A Robin wall in a quadratic-plus-quartic potential

(a) A particle on x > 0, with ψ′(0) = −(1/4)ψ(0), has H = −d²/dx² + V with V = 9x⁴ − 4x² (ħ²/2m = 1). Enclose its lowest energy E₀.
(b) A particle on x > 0, with ψ′(0) = −(1/2)ψ(0), has H = −d²/dx² + V with V = 9x⁴ − 4x² (ħ²/2m = 1). Enclose its lowest energy E₀.
(c) A particle on x > 0, with ψ′(0) = −3ψ(0), has H = −d²/dx² + V with V = 9x⁴ − 4x² (ħ²/2m = 1). Enclose its lowest energy E₀.

Bounds are rounded outwards (lower ones down, upper ones up). Gaps and percentages come from the rounded numbers as printed.

(a) The energy is ∫(ψ′² + Vψ²) − (1/4)ψ(0)². Completing the square with any W gives ∫((ψ′ + Wψ)² + Uψ²), with U = V + W′ − W², plus a boundary term. The boundary term is (W(0) − 1/4)ψ(0)², so W(0) = 1/4 gives E₀ ≥ inf U.

For W = 1/4, U = 9x⁴ − 4x² − 1/16, and
  U + 3/5 = 9x⁴ − 4x² + 43/80 = 9(x² − 2/9)² + 67/720 ≥ 0
so E₀ ≥ −3/5 = −0.6.

With W = 1/4 + ax, inf U is largest near a = 1.12. For W = 1/4 + x, U = 9x⁴ − 4x² + 1 − (x² + x/2 + 1/16), and
  U + 1/25 = 9x⁴ − 5x² − x/2 + 391/400 = 9(x² − 3/10)² + (2/5)(x − 5/8)² + 9/800 ≥ 0
so E₀ ≥ −1/25 = −0.04.

With W = 1/4 + ax + bx², inf U is largest near a = 0.781 and b = 1.59. For W = 1/4 + 3x/4 + 3x²/2, U = 9x⁴ − 4x² + 3x + 3/4 − (9x⁴/4 + 9x³/4 + 21x²/16 + 3x/8 + 1/16), and
  U − 11/16 = 27x⁴/4 − 9x³/4 − 85x²/16 + 21x/8 = (27/4)x²(x − 2/3)² + (27/4)x(x − 133/216)² + 455x/6912 ≥ 0
so E₀ ≥ 11/16 > 0.68.

Upper bound. In this form of the energy a trial state needs no condition at 0. Take ψ = (1 + 4x)φ with φ = e^(−3x), so that ψ′/φ = 1 − 12x. Averaging over the normalized φ², ⟨xⁿ⁺¹⟩/⟨xⁿ⟩ = (n + 1)/6, so ⟨x⟩ = 1/6, ⟨x²⟩ = 1/18, ⟨x³⟩ = 1/36, ⟨x⁴⟩ = 1/54, ⟨x⁵⟩ = 5/324 and ⟨x⁶⟩ = 5/324. Then
  norm = ⟨16x² + 8x + 1⟩ = 8/9 + 4/3 + 1 = 29/9
  kinetic = ⟨144x² − 24x + 1⟩ = 8 − 4 + 1 = 5
  potential = ⟨144x⁶ + 72x⁵ − 55x⁴ − 32x³ − 4x²⟩ = 20/9 + 10/9 − 55/54 − 8/9 − 2/9 = 65/54
Also ψ(0)²/∫φ² = 6, so E₀ ≤ (5 + 65/54 − 3/2)/(29/9) = 127/87 < 1.46.

Take ψ = (1 + 3x + 12x²)φ with φ = e^(−4x), so that ψ′/φ = −48x² + 12x − 1. Averaging over the normalized φ², ⟨xⁿ⁺¹⟩/⟨xⁿ⟩ = (n + 1)/8, so ⟨x⟩ = 1/8, ⟨x²⟩ = 1/32, ⟨x³⟩ = 3/256, ⟨x⁴⟩ = 3/512, ⟨x⁵⟩ = 15/4096, ⟨x⁶⟩ = 45/16384, ⟨x⁷⟩ = 315/131072 and ⟨x⁸⟩ = 315/131072. Then
  norm = ⟨144x⁴ + 72x³ + 33x² + 6x + 1⟩ = 27/32 + 27/32 + 33/32 + 3/4 + 1 = 143/32
  kinetic = ⟨2304x⁴ − 1152x³ + 240x² − 24x + 1⟩ = 27/2 − 27/2 + 15/2 − 3 + 1 = 11/2
  potential = ⟨1296x⁸ + 648x⁷ − 279x⁶ − 234x⁵ − 123x⁴ − 24x³ − 4x²⟩ = 25515/8192 + 25515/16384 − 12555/16384 − 1755/2048 − 369/512 − 9/32 − 1/8 = 15743/8192
Also ψ(0)²/∫φ² = 8, so E₀ ≤ (11/2 + 15743/8192 − 2)/(143/32) = 44415/36608 < 1.22.

So 0.68 ≤ E₀ ≤ 1.22, a gap of 36% of the height above the sum of min V and the bare contact level (1.52). Numerically (uncertified) E₀ ≈ 1.015. On the same scale the lower bounds −0.60, −0.04 and 0.68 miss it by 106%, 69% and 22%, and the upper bounds 1.46 and 1.22 by 29% and 13%.

(b) The energy is ∫(ψ′² + Vψ²) − (1/2)ψ(0)². The boundary term is (W(0) − 1/2)ψ(0)², so W(0) = 1/2 gives E₀ ≥ inf U.

For W = 1/2, U = 9x⁴ − 4x² − 1/4, and
  U + 25/36 = 9x⁴ − 4x² + 4/9 = 9(x² − 2/9)² ≥ 0
so E₀ ≥ −25/36 > −0.70.

With W = 1/2 + ax + bx², inf U is largest near a = 0.497 and b = 1.65. For W = 1/2 + x/2 + 3x²/2, U = 9x⁴ − 4x² + 3x + 1/2 − (9x⁴/4 + 3x³/2 + 7x²/4 + x/2 + 1/4), and
  U − 3/16 = 27x⁴/4 − 3x³/2 − 23x²/4 + 5x/2 + 1/16 = (x − 5/8)²(27x²/4 + 864x/125 + 4/25) + 51x³/2000 + 597x²/6400 ≥ 0
so E₀ ≥ 3/16 > 0.18.

Upper bound. Take ψ = (1 + 3x)φ with φ = e^(−3x), so that ψ′/φ = −9x. Averaging over the normalized φ², ⟨xⁿ⁺¹⟩/⟨xⁿ⟩ = (n + 1)/6, so ⟨x⟩ = 1/6, ⟨x²⟩ = 1/18, ⟨x³⟩ = 1/36, ⟨x⁴⟩ = 1/54, ⟨x⁵⟩ = 5/324 and ⟨x⁶⟩ = 5/324. Then
  norm = ⟨9x² + 6x + 1⟩ = 1/2 + 1 + 1 = 5/2
  kinetic = ⟨81x²⟩ = 9/2
  potential = ⟨81x⁶ + 54x⁵ − 27x⁴ − 24x³ − 4x²⟩ = 5/4 + 5/6 − 1/2 − 2/3 − 2/9 = 25/36
Also ψ(0)²/∫φ² = 6, so E₀ ≤ (9/2 + 25/36 − 3)/(5/2) = 79/90 < 0.88.

Take ψ = (1 + 3x + 10x²)φ with φ = e^(−4x), so that ψ′/φ = −40x² + 8x − 1. Averaging over the normalized φ², ⟨xⁿ⁺¹⟩/⟨xⁿ⟩ = (n + 1)/8, so ⟨x⟩ = 1/8, ⟨x²⟩ = 1/32, ⟨x³⟩ = 3/256, ⟨x⁴⟩ = 3/512, ⟨x⁵⟩ = 15/4096, ⟨x⁶⟩ = 45/16384, ⟨x⁷⟩ = 315/131072 and ⟨x⁸⟩ = 315/131072. Then
  norm = ⟨100x⁴ + 60x³ + 29x² + 6x + 1⟩ = 75/128 + 45/64 + 29/32 + 3/4 + 1 = 505/128
  kinetic = ⟨1600x⁴ − 640x³ + 144x² − 16x + 1⟩ = 75/8 − 15/2 + 9/2 − 2 + 1 = 43/8
  potential = ⟨900x⁸ + 540x⁷ − 139x⁶ − 186x⁵ − 107x⁴ − 24x³ − 4x²⟩ = 70875/32768 + 42525/32768 − 6255/16384 − 1395/2048 − 321/512 − 9/32 − 1/8 = 22357/16384
Also ψ(0)²/∫φ² = 8, so E₀ ≤ (43/8 + 22357/16384 − 4)/(505/128) = 8977/12928 < 0.70.

So 0.18 ≤ E₀ ≤ 0.70, a gap of 42% of the height above the sum of min V and the bare contact level (1.23). Numerically (uncertified) E₀ ≈ 0.533. On the same scale the lower bounds −0.70 and 0.18 miss it by 100% and 29%, and the upper bounds 0.88 and 0.70 by 28% and 14%.

(c) The energy is ∫(ψ′² + Vψ²) − 3ψ(0)². The boundary term is (W(0) − 3)ψ(0)², so W(0) = 3 gives E₀ ≥ inf U.

For W = 3, U = 9x⁴ − 4x² − 9, and
  U + 85/9 = 9x⁴ − 4x² + 4/9 = 9(x² − 2/9)² ≥ 0
so E₀ ≥ −85/9 > −9.445.

With W = 3 + ax, inf U is largest near a = −0.173. For W = 3 − x/6, U = 9x⁴ − 4x² − 1/6 − (x²/36 − x + 9), and
  U + 827/90 = 9x⁴ − 145x²/36 + x + 1/45 = (x − 2/5)²(9x² + 36x/5 + 79/900) + (46/225)(x − 1/5)² ≥ 0
so E₀ ≥ −827/90 > −9.189.

Upper bound. Take ψ = (1 + 3x/4)φ with φ = e^(−15x/4), so that ψ′/φ = −45x/16 − 3. Averaging over the normalized φ², ⟨xⁿ⁺¹⟩/⟨xⁿ⟩ = 2(n + 1)/15, so ⟨x⟩ = 2/15, ⟨x²⟩ = 8/225, ⟨x³⟩ = 16/1125, ⟨x⁴⟩ = 128/16875, ⟨x⁵⟩ = 256/50625 and ⟨x⁶⟩ = 1024/253125. Then
  norm = ⟨9x²/16 + 3x/2 + 1⟩ = 1/50 + 1/5 + 1 = 61/50
  kinetic = ⟨2025x²/256 + 135x/8 + 9⟩ = 9/32 + 9/4 + 9 = 369/32
  potential = ⟨81x⁶/16 + 27x⁵/2 + 27x⁴/4 − 6x³ − 4x²⟩ = 64/3125 + 128/1875 + 32/625 − 32/375 − 32/225 = −2464/28125
Also ψ(0)²/∫φ² = 15/2, so E₀ ≤ (369/32 − 2464/28125 − 45/2)/(61/50) < −9.062.

So −9.189 ≤ E₀ ≤ −9.062, a gap of 35% of the height above the sum of min V and the bare contact level (0.367). Numerically (uncertified) E₀ ≈ −9.0776. On the same scale the lower bounds −9.445 and −9.189 miss it by 100% and 30%, and the upper by 4.3%.